From D towards DQG, one inequality at a time: SiS₂⁺ with S1–Si–S2 at 135°, (11e, 8o)

The model geometry is linear, with these bond lengths in Å: each Si–S 1.96. From there the angle S1–Si–S2 is set to 135°. H is the Coulomb Hamiltonian of 11 electrons in the 8 natural orbitals of a ²A₂ CASSCF/def2-SVP solution, with 17 inner orbitals (8 a₁, 1 a₂, 2 b₁, 6 b₂) kept full. This finite model is defined by its integrals in double precision, and its lower bounds say nothing about the continuum.

Orbitals (C2v labels; main atomic weights):
1 (b₂): mainly s; S 3s 83%, Si 3p 10%
2 (a₁): nonbonding; S 3s 48%, S 3p 45%
3 (a₁): in-plane π(Si–S); S 3p 52%, Si 3s 25%
4 (b₂): mixed; S 3p 84%, Si 3p 12%
5 (b₁): π(Si–S); S 3p 64%, Si 3p 35%
6 (a₂): nonbonding π; S 3p 99%
7 (a₁): in-plane π*(Si–S); S 3p 44%, Si 3p 33%
8 (b₁): π*(Si–S); Si 3p 64%, S 3p 35%

The determinant Φ with occupations |22222100⟩ and unpaired spins up lies at −1083.2944 hartree. E is H's lowest doublet eigenvalue, in millihartree (mEh) from there, and −E will be called the correlation energy. Starting from the D lower bound, how much does each short violated inequality of type Q or G buy?

Energy bounds are rounded outwards (lower ones down, upper ones up). The gaps and percentages that follow come from the printed numbers.

⟨H⟩ is linear in the one- and two-electron density matrices (the moments), so its minimum under conditions that every state obeys is a lower bound, here certified in interval arithmetic. The minimizing moments are called the optimum. With annihilators a, occupations n = a†a and their total N, ⟨B†B⟩ ≥ 0 for any linear combination B of monomials aa (D), a†a† (Q) or a†a (G). With S_z = S = 1/2, the sum rules are ⟨X(N↑ − 6)⟩ = ⟨X(N↓ − 5)⟩ = ⟨XS₊⟩ = 0 for X = 1 or a†a.

Full CI (246 ²A₂ functions) gives a state Ψ with the leading weights |22222100⟩ 0.853, |22211210⟩ 0.052, |22221101⟩ 0.034, |22121111⟩ 0.015, |22022120⟩ 0.014, |22220102⟩ 0.010 and occupations 1.998, 1.998, 1.945, 1.927, 1.867, 1.056, 0.126, 0.083. Ψ proves E ≤ −83.33 and is numerically exact, so a lower bound's gap to that is its own slack. D gives E ≥ −8054.5, a gap of 9566% of the correlation energy, and DQG gives E ≥ −94.32 (13%, in 0.6 s). Each step below finds a few monomials that expose a violation in the last optimum, imposes the condition on all their combinations (a small block of its matrix), and minimizes again. Progress is given as a share of the way from D to DQG. Moments are uncertified, and those of the D optimum include the occupations 5.462, 5.309, 0.143, 0.025, 0.003, 0.015, 0.031, 0.012.

Step 1. The optimum violates G on orbitals 1 [mainly s] and 2 [nonbonding]. For B = a†₁↑a₂↑, B†B = (1−n₁↑)n₂↑ = n₂↑ − n₁↑n₂↑ has the mean 0.001 in Ψ, but −11.541 in that optimum. Then E ≥ −7355.6, up by 698.9, and 8.8% of the way.

Step 2. The optimum violates G on orbitals 1 [mainly s] and 2 [nonbonding]. For B = a†₁↓a₂↓, B†B = (1−n₁↓)n₂↓ = n₂↓ − n₁↓n₂↓ has the mean 0.001 in Ψ, but −7.174 in that optimum. Then E ≥ −6937.6, up by 418.0, and 14% of the way.

Step 3. The optimum violates G on orbitals 1 [mainly s] and 4 [mixed]. For B = a†₁↑a₄↑, B†B = (1−n₁↑)n₄↑ = n₄↑ − n₁↑n₄↑ has the mean 0.001 in Ψ, but −6.009 in that optimum. Then E ≥ −6897.9, up by 39.7, and 15% of the way.

Step 4. The optimum violates G on orbitals 1 [mainly s] and 2 [nonbonding]. Take B₁ = a†₂↑a₁↓ and B₂ = a†₁↑a₂↓.
rounded mean of | Ψ | after step 3
B₁†B₁ = n₁↓(1−n₂↑) = n₁↓ − n₁↓n₂↑ | 0.001 | −0.006
B₂†B₂ = (1−n₁↑)n₂↓ = n₂↓ − n₁↑n₂↓ | 0.000 | −0.311
B₁†B₂ = a†₁↓a₂↑a†₁↑a₂↓ = −a†₁↑a†₁↓a₂↓a₂↑ | 0.000 | 4.607
The last column's −0.311 for B₂ is already impossible, and the cross term makes it worse. For B = B₁ − B₂, ⟨B†B⟩ = −0.006 − 0.311 − 2×4.607 = −9.531, against 0.001 in Ψ. Then E ≥ −6716.2, up by 181.7, and 17% of the way.

Step 5. The optimum violates G on orbitals 1 [mainly s] and 6 [nonbonding π]. For B = a†₁↑a₆↑, B†B = (1−n₁↑)n₆↑ = n₆↑ − n₁↑n₆↑ has the mean 0.001 in Ψ, but −2.440 in that optimum. Then E ≥ −6712.5, up by 3.7, and 17% of the way.

Step 6. The optimum violates G on orbitals 1 [mainly s] and 3 [in-plane π(Si–S)]. For B = a†₁↑a₃↑, B†B = (1−n₁↑)n₃↑ = n₃↑ − n₁↑n₃↑ has the mean 0.001 in Ψ, but −4.027 in that optimum. Then E ≥ −6671.1, up by 41.4, and 17% of the way.

Step 7. The optimum violates G on orbitals 2 [nonbonding] and 6 [nonbonding π]. For B = a†₂↑a₆↑, B†B = (1−n₂↑)n₆↑ = n₆↑ − n₂↑n₆↑ has the mean 0.001 in Ψ, but −3.555 in that optimum. Then E ≥ −6538.8, up by 132.3, and 19% of the way.

Step 8. The optimum violates Q on orbitals 1 [mainly s] and 2 [nonbonding]. For B = a†₁↓a†₂↑, B†B = (1−n₁↓)(1−n₂↑) = 1 − n₁↓ − n₂↑ + n₁↓n₂↑ has the rounded mean 0.000 in Ψ, but −1.760 in that optimum. Then E ≥ −6432.0, up by 106.8, and 20% of the way.

Step 9. The optimum violates G on orbitals 2 [nonbonding] and 6 [nonbonding π]. For B = a†₂↓a₆↑, B†B = (1−n₂↓)n₆↑ = n₆↑ − n₂↓n₆↑ has the mean 0.001 in Ψ, but −2.743 in that optimum. Then E ≥ −6424.6, up by 7.4, and 20% of the way.

Step 10. The optimum violates G on orbitals 1 [mainly s] and 4 [mixed]. For B = a†₁↓a₄↓, B†B = (1−n₁↓)n₄↓ = n₄↓ − n₁↓n₄↓ has the mean 0.001 in Ψ, but −2.053 in that optimum. Then E ≥ −6419.3, up by 5.3, and 21% of the way.

Some later steps, taken in the same way:
step | type | the block's lowest eigenvalue | E ≥ | of the way | gap over −E
15 | G | −1.9 | −6129.0 | 24% | 7255%
20 | G | −2.1 | −6094.8 | 25% | 7214%
30 | G | −1.5 | −5687.0 | 30% | 6725%
40 | G | −1.1 | −5375.9 | 34% | 6351%

At step 10, withdrawing the block of step 1, 2, 3, 4, 5, 6, 7, 8, 9 or 10 would cost 63.6, 91.2, 72.8, 208.7, 57.6, 65.3, 35.8, 107.0, 9.5 or 5.3 mEh. After step 40, the whole matrices still have an eigenvalue of −1.1 in Q and −7.4 in G.